Barta bounds for the 7gδ level of FeH²⁶⁺ at R = 0.6

An electron in ℝ³ has H = −½Δ − 26/r_A − 1/r_B in atomic units, with A and B fixed 0.6 apart. With ξ = (r_A+r_B)/0.6 and η = (r_B−r_A)/0.6, 7gδ is ρ²e^(2iφ)f(ξ)g(η), in cylindrical ρ and φ, where f has 2 nodes and g has 2 nodes. We enclose its energy E without any integral.

Bounds are rounded outwards (lower ones down, upper ones up). Gaps come from the printed bounds.

For E = −(50/9)p², 2r_Ar_B(H−E) acts on fg as the sum of
X = −(ξ²−1)∂² − 6ξ∂ + p²(ξ²−1) − 16.2ξ and Y = −(1−η²)∂² + 6η∂ + p²(1−η²) − 15η.
X's third eigenvalue α and Y's third β grow with p and cancel at 7gδ, so α + β ≥ 0 at some p proves E ≥ −(50/9)p². Barta's inequality, applied between the nodes, keeps them within the ranges of Xf/f and Yg/g for trial functions with the right numbers of nodes. These ratios have poles unless Xf and Yg vanish at the nodes.

From below, take p = 1.1585, t = (ξ−1)/(ξ+1) in [0,1), and f = (ξ+1)^(3.9918) e^(−1.1585ξ)h(t). Then Xf/f has the term (2.317×6.9918 − 16.2)ξ ≥ 0.0000006, and the rest is −21.2244 − 23.9181t − [t(1−t)²h″ + (3 + 1.3496t − 8.9836t²)h′]/h. Put h = (t−0.54374)(t−0.7222)exp(∫v dt) with v ≈ 1.0506 − 0.3826t, which makes Xf vanish at 0.54374 and 0.7222. That makes the rest
−14.7049 − 2.9790t + 5.9062t² − 4.3821t³ + 1.0967t⁴ − 0.1464t⁵,
whose turning and end values are −14.7049 at t = 0, −15.2068 at 0.43, −15.1505 at 0.80 and −15.2094 at 1. Adding the ξ term's 0.0000006, α ≥ −15.210.
Put g = (η+0.0212)(η−0.6193)exp(∫v dη) with v = ℓ + (η+0.0212)(η−0.6193)(0.0182), where ℓ ≈ 1.4962 − 0.0705η has the least degree that makes Yg vanish at −0.0212 and 0.6193. Then Yg/g = 1.3421 − 15η − 1.3421η² − (1−η²)(2.1564 − 0.2071η + 0.0611η² − 0.0030η³ + 0.0003η⁴) + 6η(1.4959 − 0.0814η + 0.0182η²) − (−16.0393 − 5.8275η + 0.3037η² − 0.0728η³), the last bracket coming from differentiating the factor (η+0.0212)(η−0.6193). That is
15.2250 + 0.0101η − 0.0388η² − 0.0221η³ + 0.0607η⁴ − 0.0030η⁵ + 0.0003η⁶,
whose turning and end values are 15.2623 at η = −1, 15.2169 at −0.51, 15.2256 at 0.12, 15.2196 at 0.68 and 15.2323 at 1. So β ≥ 15.216, α + β ≥ 0.006, and E ≥ −(50/9)(1.1585)² ≥ −7.457. Here and below, coefficients are shown rounded, but each step and value uses the exact ones.

From above, take p = 1.1558, and f = (ξ+1)^(4.0081) e^(−1.1558ξ)h(t). Then Xf/f has the term (2.3116×7.0081 − 16.2)ξ ≤ −0.00007604, and the rest is −21.2894 − 24.0811t − [t(1−t)²h″ + (3 + 1.393t − 9.0162t²)h′]/h. Put h = (t−0.54571)(t−0.72317)exp(∫v dt) with v ≈ 1.2016 − 0.6227t, which makes Xf vanish at 0.54571 and 0.72317. That makes the rest
−15.2485 − 1.7597t + 6.6328t² − 7.3254t³ + 2.2719t⁴ − 0.3877t⁵,
whose turning and end values are −15.2485 at t = 0, −15.3908 at 0.19, −15.2345 at 0.60 and −15.8166 at 1. Adding the ξ term's −0.00007604, α ≤ −15.234.
Put g = (η+0.0213)(η−0.6192)exp(∫v dη) with v = ℓ + (η+0.0213)(η−0.6192)(0.0215), where ℓ ≈ 1.4958 − 0.0717η has the least degree that makes Yg vanish at −0.0213 and 0.6192. Then Yg/g = 1.3359 − 15η − 1.3359η² − (1−η²)(2.1521 − 0.2100η + 0.0715η² − 0.0036η³ + 0.0005η⁴) + 6η(1.4955 − 0.0846η + 0.0215η²) − (−16.0462 − 5.8115η + 0.3126η² − 0.086η³)
= 15.2301 − 0.0053η − 0.0754η² + 0.0087η³ + 0.0710η⁴ − 0.0036η⁵ + 0.0005η⁶,
whose turning and end values are 15.2264 at η = −1, 15.2113 at −0.74, 15.2302 at −0.03, 15.2089 at 0.72 and 15.2259 at 1. So β ≤ 15.231, α + β ≤ −0.003, and E ≤ −(50/9)(1.1558)² ≤ −7.421.

At p = 1.1585, α's floor −15.210 becomes −17.37 with the node 0.54374 at 0.53374, −25.76 with the node 0.54374 at 0.55374, −39.34 with the node 0.7222 at 0.7122 and −20.10 with the node 0.7222 at 0.7322. At p = 1.1585, β's floor 15.216 becomes 12.69 with the node −0.0212 at −0.0712, 8.87 with the node −0.0212 at 0.0288, 6.36 with the node 0.6193 at 0.5693, 10.28 with the node 0.6193 at 0.6693 and 15.180 without the coefficient 0.0182. Without (ξ+1)^(3.9918), Xf/f would fall like −9.249ξ and give no bound.

Tuning p, the nodes and the polynomials in the two exponents, of the listed degrees in t and η, gives these bounds on E. It starts from a fit to the finite-difference results below. The slack is how far the floors lie under α and β at the true p.
degrees | lower | upper | gap/(−E) | slack under α, β | time
2, 2 | −7.462 | −7.408 | 0.73% | 0.04, 0.04 | 0.2 s
2, 3 | −7.454 | −7.423 | 0.42% | 0.04, 0.004 | 0.2 s
3, 4 | −7.4452 | −7.4403 | 0.066% | 0.002, 0.0006 | 0.2 s
3, 5 | −7.4451 | −7.4405 | 0.062% | 0.002, 7×10⁻⁵ | 0.2 s
4, 6 | −7.44465 | −7.44428 | 0.0050% | 0.0007, 1×10⁻⁵ | 0.2 s
5, 8 | −7.444505 | −7.444441 | 0.00086% | 6×10⁻⁵, <10⁻⁶ | 0.3 s
6, 10 | −7.4444957 | −7.4444883 | 9.9×10⁻⁵% | 1×10⁻⁵, <10⁻⁶ | 0.3 s

Finite differences, uncertified, give E ≈ −7.44449 and α = −β ≈ −15.22, with f vanishing at t ≈ 0.544 and 0.723 and g vanishing at η ≈ −0.021 and 0.619.